Choosing N-representability conditions beyond P, Q and G: 6 electrons in 7 orbitals of vinyllithium with its C3–H6 bond stretched to 1.50 Å

Vinyllithium (C₂H₃Li, SMILES [Li]C=C, with its heavy atoms numbered from the left), with its C3–H6 bond stretched from 1.09 to 1.50 Å. Bond lengths in Å: Li–C2 1.88; C2–C3 1.33. We keep 6 electrons in 7 atom-centred combinations of RHF/6-31G* orbitals, and freeze the other 12. They are 1 = sp(C2→C3), 2 = sp(C3→C2), 3 = sp(Li→C2), 4 = sp(C2→Li), 5 = sp(C3→H6), 6 = s(H6), 7 = p(Li).

H = Σ h_pq E_pq + ½ Σ (pq|rs)(E_pq E_rs − δ_qr E_ps), where E_pq = a_p†a_q + b_p†b_q, and a and b annihilate up and down electrons. Our bounds are for this finite model, defined by these rounded integrals, with h_pq = h_qp, (pq|rs) = (qp|rs) = (rs|pq) and all others zero. Repulsion integrals under 4 were replaced by their mean field. All energies are in millihartree.
h11 = −2459, h22 = −2464, h33 = −1175, h44 = −2264, h55 = −2295, h66 = −1684, h77 = −1013, h12 = −643, h13 = −124, h14 = −110, h15 = 69, h16 = −34, h23 = −92, h24 = 20, h25 = −94, h26 = −40, h34 = −188, h35 = −24, h36 = −29, h45 = 94, h46 = −11, h56 = −178
(11|11) = 835, (11|22) = 556, (11|33) = 256, (11|44) = 576, (11|55) = 389, (11|66) = 228, (11|77) = 204, (22|22) = 843, (22|33) = 219, (22|44) = 369, (22|55) = 616, (22|66) = 302, (22|77) = 191, (33|33) = 245, (33|44) = 286, (33|55) = 191, (33|66) = 143, (33|77) = 204, (44|44) = 690, (44|55) = 279, (44|66) = 182, (44|77) = 212, (55|55) = 730, (55|66) = 399, (55|77) = 169, (66|66) = 719, (66|77) = 124, (77|77) = 213
(12|12) = 16, (13|13) = 4, (14|14) = 46, (15|15) = 10, (17|17) = 4, (24|24) = 11, (25|25) = 59, (26|26) = 4, (27|27) = 4, (34|34) = 12, (37|37) = 31, (56|56) = 10
(11|12) = 22, (11|13) = 29, (11|14) = 13, (11|15) = −48, (11|16) = −7, (11|26) = 13, (11|45) = −5, (11|56) = −15, (22|12) = 27, (22|13) = 24, (22|14) = 9, (22|15) = −9, (22|24) = −46, (22|26) = 17, (22|34) = 6, (22|35) = 11, (22|56) = −32, (33|14) = 4, (33|15) = −8, (33|24) = 7, (33|25) = −5, (33|26) = 5, (33|34) = 22, (33|35) = −5, (44|12) = −10, (44|13) = 14, (44|14) = 15, (44|15) = −30, (44|16) = −8, (44|24) = 31, (44|25) = −4, (44|26) = 10, (44|34) = 21, (44|35) = −5, (44|45) = 4, (44|56) = −8, (55|12) = −4, (55|13) = 18, (55|14) = 7, (55|15) = 25, (55|24) = −36, (55|25) = 29, (55|35) = 19, (55|45) = 10, (55|56) = −12, (66|13) = 9, (66|15) = 16, (66|24) = −15, (66|25) = 19, (66|26) = −13, (66|35) = 15, (66|36) = −4, (66|46) = −5, (77|14) = 5, (77|15) = −5, (77|25) = −4, (77|34) = 11, (77|35) = −4
(12|15) = −5, (12|24) = −5, (14|15) = −4, (14|24) = −4, (14|25) = −12, (14|34) = 4, (24|25) = −6, (25|26) = −10, (25|45) = −4

How cheaply can we bound the energy E of the lowest singlet to within 0.15? The variational 2-RDM (two-electron reduced density matrix) lower bound, or bootstrap, is a semidefinite program. Its unknowns are the one- and two-body moments (expectation values), and it minimizes ⟨H⟩ under conditions that the true state meets. The moments that it finds, the minimizer, need not be those of any state. They can be taken real, and averaged over spin rotations and the changes of orbitals' signs that leave H unchanged. We start with the sum rules ⟨N⟩ = 6, ⟨E_pq N⟩ = 6⟨E_pq⟩ and ⟨S²⟩ = 0, and with ⟨O†O⟩ ≥ 0 for every O that removes two electrons (the P condition), adds two (Q) or moves one (G). At each step we try further conditions, going on to larger ones, up to a limit, if none gains much. We shortlist them by their results, and from that list keep the cheapest that meets the target, or else the cheapest that gains at least three quarters as much as the best.

For orbital 1, say, α1 = a1†a1, β1 = b1†b1, α1′ = 1 − α1, n1 = E11, q1 = n1 − 1, S1 is its spin, and s1 and d1 project on single and double occupation. A configuration lists the number of electrons in each orbital. The upper bound comes from a trial state, here the lowest singlet eigenvector, at −9232.437. Its main configurations, with their weights rounded down, are 1102110 20.4%, 1111110 12.3%, 0202110 9.4%, 2002110 7.0%, 1102020 5.8%, 2011110 5.0%. Numbers are computed in floating point unless they are called proved. Proved bounds are rounded outwards. Unproved energies and gains can be off by 1 in their last digit, as we round them so that they add up. Working uses the printed numbers, an expectation value given without working uses the unrounded moments, and a 0 may be a small number rounded.

Step 1. P, Q and G give −9235.814, which leaves a gap of 3.377. We show a few of the moments, rounded, in units of 10⁻⁴. We mostly pick ones that differ a lot from the trial state's, or that a test below depends on.
moment | meaning | trial state | minimizer
S1·S2 | spin correlation of sp(C2→C3) and sp(C3→C2) | −4101 | −4137
S1·S5 | spin correlation of sp(C2→C3) and sp(C3→H6) | −57 | −126
S2·S4 | spin correlation of sp(C3→C2) and sp(C2→Li) | −59 | −100
S2·S5 | spin correlation of sp(C3→C2) and sp(C3→H6) | 59 | 139
S2·S6 | spin correlation of sp(C3→C2) and s(H6) | −56 | −128
E54 | an electron from sp(C2→Li) to sp(C3→H6) | −2624 | −2684
E41² | a pair from sp(C2→C3) to sp(C2→Li) | −104 | −189
Against the trial state, the minimizer changes the terms of H that move no electrons by −4.20. Among the others, it saves most on moving an electron from sp(C2→Li) to sp(C3→H6) (−1.18), then a pair from sp(C2→C3) to sp(C2→Li) (−0.39).

Erdahl's T1 condition is ⟨O†O + OO†⟩ ≥ 0 for any sum O of products of three annihilators. The three-body terms cancel. T2 is like T1, but for products of a creator followed by two annihilators. The negative eigenvalues of the whole T1 matrix, over spin orbitals, add up to −966 in those units, with most weight on products of the orbitals 356 (6%), 124 (5%), 156 (5%) and 234 (5%). Those of T2 add up to −4812, led by 4†56 (2%), 6†56 (2%), 5†56 (2%) and 5†34 (2%).

To find the numbered tests, we scan thousands of simple inequalities at the minimizer, and pick a few that it breaks, favouring short ones with a large estimated gain.

(1) An odd number of electrons in sp(C2→C3), sp(C3→C2) and sp(C2→Li) leaves a net spin. With Y = q1 + q2 + q4 and T = S1 + S2 + S4, Y + 2Tz is odd, so its square is at least 1, and averaging over rotations gives 3Y² + 4T² ≥ 3.
⟨Y²⟩ = ⟨3 − s1 − s2 − s4 + 2 q1q2 + 2 q1q4 + 2 q2q4⟩ = 30000 − 5562 − 5567 − 3960 + 2(−4383) + 2(−493) + 2(409) = 5977
⟨T²⟩ = ⟨¾ s1 + ¾ s2 + ¾ s4 + 2 S1·S2 + 2 S1·S4 + 2 S2·S4⟩ = ¾(5562) + ¾(5567) + ¾(3960) + 2(−4137) + 2(81) + 2(−100) ≈ 3005
⟨3Y² + 4T² − 3⟩ = 3(5977) + 4(3005) − 30000 = −49, which is impossible. The trial state gives 80. Mixing in 49/129 ≈ 38% of the trial state would repair it, so alone it can close at most that much of the gap.

(2) This tests the amplitude for moving an electron from sp(C2→Li) to sp(C3→H6) with the T1 operators u = a1a2a4 and v = a1a2a5, writing (u,v) for ⟨u†v + vu†⟩.
(u,u) = ⟨α1α2α4 + α1′α2′α4′⟩ = ⟨¼ + ¼ q1q2 + ¼ q1q4 + ¼ q2q4 + ⅓ S1·S2 + ⅓ S1·S4 + ⅓ S2·S4⟩ = 2500 + ¼(−4383) + ¼(−493) + ¼(409) + ⅓(−4137) + ⅓(81) + ⅓(−100) ≈ −2.1, which is already impossible
(v,v) = ⟨α1α2α5 + α1′α2′α5′⟩ = ⟨¼ + ¼ q1q2 + ¼ q1q5 + ¼ q2q5 + ⅓ S1·S2 + ⅓ S1·S5 + ⅓ S2·S5⟩ = 2500 + ¼(−4383) + ¼(278) + ¼(−290) + ⅓(−4137) + ⅓(−126) + ⅓(139) ≈ 26.6
(u,v) = ⟨−a5†a4 + a5†a4α1 + a5†a4α2⟩ = ⟨−⅙ E54 + ⅙ E54q1 + ⅙ E54q2 − ⅙ E14E51 − ⅙ E24E52⟩ = −⅙(−2684) + ⅙(−29) + ⅙(57) − ⅙(1351) − ⅙(1324) ≈ 6.2
For O = 5u − v, (O,O) = 25(−2.1) + 26.6 − 10(6.2) ≈ −88, which is impossible. The trial state gives 60.

Braces limit O to some orbitals. Three sets in braces give the orbitals for each of O's three factors. Doublet or quartet limits O to that spin. We can ask that a few orbitals have a positive reduced density matrix, with only the electron numbers and spins that the other orbitals can complete. Its higher moments are new unknowns, shared with any other condition on those orbitals. A triangle inequality says that the probabilities of an occupation pattern on three spin orbitals and of its opposite have a nonnegative sum.
A condition's cost is its number of Lagrange multipliers: one for an equation or inequality, and r(r + 1)/2 for each spin block with r rows, which makes 3724 for P, Q and G. Its least eigenvalue is that of its matrix at the current minimizer, in the moments' units, with a row for each distinct product of operators. Its gain is the rise in the bound when we add it and solve again. A density matrix has a row for each allowed state. Higher moments are chosen to make the least eigenvalue as large as possible, even where kept conditions share them.
To search for good orbitals for a type of condition, we estimate the gains of many choices, solve with up to three of the most promising, and list the best. Other candidates may just take the orbitals of a numbered test. In all we solve with 21 conditions, and list 11.
condition | cost | least eigenvalue | gain
(1) alone | 1 | – | 0.018
T1 on {1}{2}{4,5} | 13 | −3.3 | 0.044
(1) for every choice of orbitals | 35 | – | 0.018
density matrix of {4,5,6} | 105 | −1.5 | 0.331
T1 on {3,4,5,6} | 220 | −23 | 0.357
density matrices of all pairs | 315 | −0.01 | 0.001
T2 on {3,5,6} | 423 | −9.2 | 0.072
all triangle inequalities | 728 | −2.1 | 0.018
density matrix of {1,2,4,5} | 902 | −0.41 | 1.359
T1 on {1,5}{4,5,6}{1,2,3,4,6} | 925 | −25 | 1.503
doublet T2 on {3,4,5,6}†{3,6}{4,5,6} | 990 | −38 | 0.325
We keep the density matrix of {1,2,4,5}, and the gap falls to 2.018.

Step 2. The unit is now 10⁻⁵.
moment | meaning | trial state | minimizer
S1·S2 | spin correlation of sp(C2→C3) and sp(C3→C2) | −41014 | −41171
S3·S6 | spin correlation of sp(Li→C2) and s(H6) | −2389 | −3003
S4·S6 | spin correlation of sp(C2→Li) and s(H6) | −751 | −298
E54 | an electron from sp(C2→Li) to sp(C3→H6) | −26243 | −26937
E21E32 | electrons from sp(C2→C3) to sp(C3→C2) and from sp(C3→C2) to sp(Li→C2) | 2776 | 3080

The negative eigenvalues of T1 add up to −6622, led by 345 (6%), 356 (6%), 456 (6%) and 126 (6%). Those of T2 add up to −29603, led by 5†36 (3%), 4†56 (3%), 5†34 (3%) and 6†56 (3%).

(3) This tests the amplitude for moving an electron from sp(C2→Li) to s(H6) with the T1 operators u = a1a2a4, v = a2a3a4 and w = a2a3a6.
(u,u) = ⟨α1α2α4 + α1′α2′α4′⟩ = ⟨¼ + ¼ q1q2 + ¼ q1q4 + ¼ q2q4 + ⅓ S1·S2 + ⅓ S1·S4 + ⅓ S2·S4⟩ = 31
(v,v) = ⟨α2α3α4 + α2′α3′α4′⟩ = ⟨¼ + ¼ q2q3 + ¼ q2q4 + ¼ q3q4 + ⅓ S2·S3 + ⅓ S2·S4 + ⅓ S3·S4⟩ = 2060
(w,w) = ⟨α2α3α6 + α2′α3′α6′⟩ = ⟨¼ + ¼ q2q3 + ¼ q2q6 + ¼ q3q6 + ⅓ S2·S3 + ⅓ S2·S6 + ⅓ S3·S6⟩ = 22209
(u,v) = ⟨a3†a1 − a3†a1α2 − a3†a1α4⟩ = ⟨⅙ E31 − ⅙ E31q2 − ⅙ E31q4 + ⅙ E21E32 + ⅙ E41E34⟩ = 227
(u,w) = ⟨−a3†a6†a4a1⟩ = ⟨−⅙ E31E64 + ⅙ E61E34⟩ = −434
(v,w) = ⟨−a6†a4 + a6†a4α2 + a6†a4α3⟩ = ⟨−⅙ E64 + ⅙ E64q2 + ⅙ E64q3 − ⅙ E24E62 − ⅙ E34E63⟩ = −6506
For O = 8u − 4v − w, (O,O) = 64(31) + 16(2060) + 22209 − 64(227) − 16(−434) + 8(−6506) = −2479, which is impossible. The trial state gives 1840.

We solve with 12 conditions, and list 7.
condition | cost | least eigenvalue | gain
(3) with any coefficients | 6 | −31 | 0.037
T2 on {5,7} | 39 | −0.28 | 0.000
T1 on {2}{1,3}{4,6} | 46 | −39 | 0.050
all triangle inequalities | 728 | −0.19 | 0.000
T2 on {1,3,4,5,6}†{3,6}{5,6} | 750 | −228 | 0.272
T1 on {2,3,4,5,6} | 875 | −298 | 0.621
density matrix of {2,4,5,6} | 902 | −4.7 | 1.139
We keep the density matrix of {2,4,5,6}, and the gap falls to 0.879.

Step 3. The unit is now 10⁻⁴.
moment | meaning | trial state | minimizer
S3·S5 | spin correlation of sp(Li→C2) and sp(C3→H6) | 83 | 97
S3·S6 | spin correlation of sp(Li→C2) and s(H6) | −239 | −262
S4·S6 | spin correlation of sp(C2→Li) and s(H6) | −75 | −58
E54 | an electron from sp(C2→Li) to sp(C3→H6) | −2624 | −2639
E61 | an electron from sp(C2→C3) to s(H6) | −211 | −192

The negative eigenvalues of T1 add up to −407, led by 345 (9%), 125 (8%), 346 (8%) and 126 (8%). Those of T2 add up to −1441, led by 6†34 (3%), 6†12 (3%), 5†34 (3%) and 5†12 (2%).

We solve with 16 conditions, and list 7.
condition | cost | least eigenvalue | gain
T2 on {3,7} | 39 | −0.02 | 0.000
T2 on {3,5,6}†{1,2}{2,3} | 276 | −7.6 | 0.040
all triangle inequalities | 728 | 0.04 | 0.000
T1 on {1,2,3}{1,2,5}{2,4,6} | 861 | −13 | 0.292
T1 on {2,3,4,5,6} | 875 | −11 | 0.126
T1 on {1,2,3,5,6} | 875 | −15 | 0.266
doublet T2 on {2,3,5,6}†{4,5}{1,3,4} | 990 | −9.7 | 0.048
We keep T1 on {1,2,3}{1,2,5}{2,4,6}, and the gap falls to 0.587.

Step 4.
moment | meaning | trial state | minimizer
S3·S5 | spin correlation of sp(Li→C2) and sp(C3→H6) | 83 | 99
S3·S6 | spin correlation of sp(Li→C2) and s(H6) | −239 | −262
S4·S6 | spin correlation of sp(C2→Li) and s(H6) | −75 | −57
E32 | an electron from sp(C3→C2) to sp(Li→C2) | 747 | 753
E54 | an electron from sp(C2→Li) to sp(C3→H6) | −2624 | −2638
Against the trial state, the minimizer changes the terms of H that move no electrons by −0.68. Among the others, it saves most on moving an electron from sp(C2→Li) to sp(C3→H6) (−0.28), then an electron from sp(C3→C2) to sp(Li→C2) (−0.12), then an electron from sp(C2→C3) to s(H6) (−0.10).

The negative eigenvalues of T1 add up to −203, led by 134 (6%), 345 (6%), 125 (6%) and 256 (5%). Those of T2 add up to −943, led by 5†56 (3%), 6†56 (3%), 6†34 (2%) and 6†15 (2%).

T2′ extends T2 by letting each of its two squares add its own single annihilators, on any of the same orbitals, to O.
We solve with 22 conditions, and list 9.
condition | cost | least eigenvalue | gain
T2 on {1,2,7} | 423 | −0.13 | 0.000
T2′ on {1,2,7} | 606 | −0.14 | 0.000
T1 on {1,2,3,5,6} | 875 | −5.0 | 0.064
density matrix of {2,3,4,5} | 902 | −0.10 | 0.156
T2′ on {1,3,4,5,6}†{3,5}{4,5,6} | 2470 | −4.0 | 0.022
T1 on {1,2,3,4,5,6} | 2695 | −11 | 0.349
T2′ on {2,3,4,5} | 2928 | −2.4 | 0.037
doublet T2 on {3,4,5,6}†{1,5,6}{1,2,3,4,5} | 5460 | −7.9 | 0.041
T2 on {2,3,4,5,6}†{3,5,6}{1,4,5,6} | 6085 | −9.1 | 0.073
We keep T1 on {1,2,3,4,5,6}, and the gap falls to 0.238.

Step 5. The unit is now 10⁻⁵.
moment | meaning | trial state | minimizer
d7 | p(Li) doubly occupied | 4 | 16
n7 | electrons in p(Li) | 7 | 33
S2·S7 | spin correlation of sp(C3→C2) and p(Li) | 0 | 4
S4·S6 | spin correlation of sp(C2→Li) and s(H6) | −751 | −696
E54 | an electron from sp(C2→Li) to sp(C3→H6) | −26243 | −26279

The negative eigenvalues of T1 add up to −37, led by 344 (29%), 667 (7%), 345 (6%) and 567 (5%). Those of T2 add up to −1010, led by 3†34 (5%), 6†56 (3%), 5†56 (3%) and 2†34 (3%).

(4) The spin of sp(C3→C2) can couple to p(Li) only while that holds one electron, and S2·S7 is −¾ in a singlet and ¼ in a triplet. So S2·S7 ≤ ¼ s7.
⟨¼ s7 − S2·S7⟩ = ¼(2) − 4 = −3.5, which is impossible. The trial state gives 0.

(5) W = S6·S7 − 2 S2·S7 vanishes unless p(Li) has an unpaired electron. If only orbital 6 has one too, W ≥ −¾, and if only 2 has, W ≥ −½. If both have, W is −¼ in the quartet and ¼ ± ½√7 in the doublets. So, rounding down, W ≥ −(9/8) s7.
⟨(9/8) s7 + S6·S7 − 2 S2·S7⟩ = (9/8)(2) + (−5) − 2(4) = −10.75, which is impossible. The trial state gives 0.

We solve with 13 conditions, and list 9.
condition | cost | least eigenvalue | gain
(5) alone | 1 | – | 0.003
(4) for every choice of orbitals | 42 | – | 0.003
density matrices of {1,2,7}, {1,3,7}, {2,5,7} and {2,6,7} | 420 | −0.67 | 0.004
all triangle inequalities | 728 | −2.8 | 0.002
T2 on {1,2,5,7} | 2380 | −7.1 | 0.003
T1 on {2,3,4,5,6,7} | 2695 | −3.0 | 0.002
all of T1 | 6958 | −7.4 | 0.022
T2 on {1,2,3,4,6}†{2,3,4,6}{1,2,3,4,5,6} | 15365 | −17 | 0.033
T2 on {1,2,3,4,5,6} | 27531 | −31 | 0.169
We keep T2 on {1,2,3,4,5,6}, and the gap falls to 0.069.

These five additions cost 32891, and meet the target. Leaving out each addition in turn would lose 0.052, 0.050, 0.000, 0.002 and 0.169. So T1 on {1,2,3,4,5,6}, the costliest that the target can spare, could now be dropped, which would save 2695 and leave a gap of 0.071. For comparison, P, Q and G would leave 0.570 with all of T1 at a cost of 6958, or 0.037 with all of T2′ at a cost of 74781.

For the conditions that we kept, the Lagrange multipliers write H as a constant plus terms with nonnegative expectation values (a sum-of-squares certificate, too long to print). Rounding them and the trial state, checking in exact arithmetic and rounding the result outwards proves −9232.507 ≤ E ≤ −9232.436.
Evaluating the certificate in the trial state shows where the remaining gap is, rounded so as to add up: 0.004 in P, 0.005 in Q, 0.005 in G, 0.007 in the density matrix of {1,2,4,5}, 0.003 in the density matrix of {2,4,5,6}, 0.005 in T1 on {1,2,3,4,5,6} and 0.040 in T2 on {1,2,3,4,5,6}. The other condition has under 0.001.